The ³L terms of h⁴ with Coulomb repulsion in a trap: a test of Hund's first rule by pair counting

Four electrons occupy the 22 states of one l = 5 shell, without spin–orbit coupling. With n_λ the number of pairs of orbital angular momentum λ,
H = 100 n₀ + 45 n₁ + 33 n₂ + 9 n₃ + 3 n₄ − 12 n₅ − 12 n₆ − 21 n₇ − 12 n₈ − 16 n₉ + 29 n₁₀,
scaled and rounded from Coulomb repulsion between nodeless oscillator orbitals, less its monopole part. Bound E, the lowest of the eight ³L terms, and compare it with the term that Hund's rules pick.

Bounds are rounded outwards (lower ones down, upper ones up), the certificate's collected terms down, and the distance to Hund's term up. Gaps and percentages come from the printed numbers.

Hund's term ⁵T occurs once and contains the determinant with m = 5, 4, 3, 2 up. That has n₅ = 7/13, n₇ ≈ 1.70 and n₉ = 64/17, so, from the unrounded numbers, E(⁵T) ≈ −102.33.

Minimizing ⟨H⟩ over mean n_λ ≥ 0, under conditions that every state obeys, bounds E from below. Of the 6 pairs, spin 1 makes Y = n₁ + n₃ + n₅ + n₇ + n₉ = S(S + 1)/2 + 3·4·2/8 = 4 triplets. L = 8 fixes X = 2 n₁ + 6 n₂ + 12 n₃ + 20 n₄ + 30 n₅ + 42 n₆ + 56 n₇ + 72 n₈ + 90 n₉ + 110 n₁₀ at 72 + 4·2·30 = 312. So E ≥ −108.0, at n₆ = 28/15, n₇ = 4 and n₈ = 2/15. The squares of the charge and spin multipoles of rank k ≤ 10 can't be negative: G_k = 4 + 2 Σ R_k n_λ ≥ 0 and G′_k = 12 + 2 (Σ_(λ odd) − 3 Σ_(λ even)) R_k n_λ ≥ 0, with the 6j symbol R_k = 11(−1)^λ{5 5 λ; 5 5 k}. With v particles unpaired (the seniority), the quasi-spin Casimir gives n₀ = (4 − v)(20 − v)/44. Only v = 4 occurs here, so n₀ = 0.

Each step imposes the violated condition that raises the bound most. Bounds come from the unrounded minima.
1. G₂ = 4 + (390 n₀ + 351 n₁ + 277 n₂ + 176 n₃ + 60 n₄ − 55 n₅ − 149 n₆ − 198 n₇ − 174 n₈ − 45 n₉ + 225 n₁₀)/195 is −1.61 there. Imposing G₂ ≥ 0 gives E ≥ −93.1, at n₅ = 73/65, n₆ = 2, n₇ ≈ 1.90 and n₉ = 83/85.
Now all 20 hold. For a certificate, subtract the conditions with rounded multipliers, collect terms, and give all 6 pairs the lowest coefficient:
H ≥ H − 9.6 G₂ + 5.5 (Y − 4) + 0.075 (X − 312)
≥ −83.80 + 80.80 n₀ + 33.37 n₁ + 19.81 n₂ + 6.73 n₃ + 1.54 n₄ − 1.55 n₅ − 1.52 n₆ − 1.56 n₇ + 1.96 n₈ − 1.54 n₉ + 26.17 n₁₀
≥ −83.80 − 6·1.56 ≥ −93.2. The unrounded certificate, which isn't printed, proves the stronger −93.1.

The best ³L vector in 52 determinants, with n_λ ≈ 0, 0.04, 0.03, 0.54, 0.21, 1.34, 0.51, 1.11, 1.22, 0.96, 0.02, gives E ≤ −66.4. Its excess of 26.8 over −93.2 comes from the certificate's terms (multiplier times value in the unrounded state), led by 9.6·1.49 for G₂ (53%), 8.29·0.543 for n₃ (17%), 3.52·1.22 for n₈ (16%), 34.93·0.0430 for n₁ (6%) and 21.37·0.0309 for n₂ (2%). The linear program (5 ms) leaves a gap of 74% of 36.0, that vector's distance to ⁵T. For O cubic in the fermion operators, O†O + OO† ≥ 0 has no three-body part. These T1 and T2 conditions (0.2 s) raise the bound to −85.9 (gap 54%).
So 16.4 ≤ E − E(⁵T) ≤ 36.0, with the lower bound from the run with T1 and T2, whose own certificate isn't printed. The ³L terms obey Hund's first rule, as is proved from step 1 on.

Lower and upper bounds on the lowest term of each of these types, measured from ⁵T:
term | how many | linear program | + T1, T2 | at most
³G | 7 | 13.1 | 21.1 | 35.9
³H | 10 | 12.4 | 20.2 | 38.9
³I | 8 | 11.5 | 19.1 | 35.0
³K | 10 | 10.4 | 17.8 | 33.7
³L | 8 | 9.2 | 16.4 | 36.0
³M | 9 | 7.9 | 14.9 | 29.0
³N | 6 | 6.4 | 13.2 | 24.9
³O | 6 | 4.7 | 11.5 | 21.8
³Q | 4 | 4.8 | 9.7 | 18.9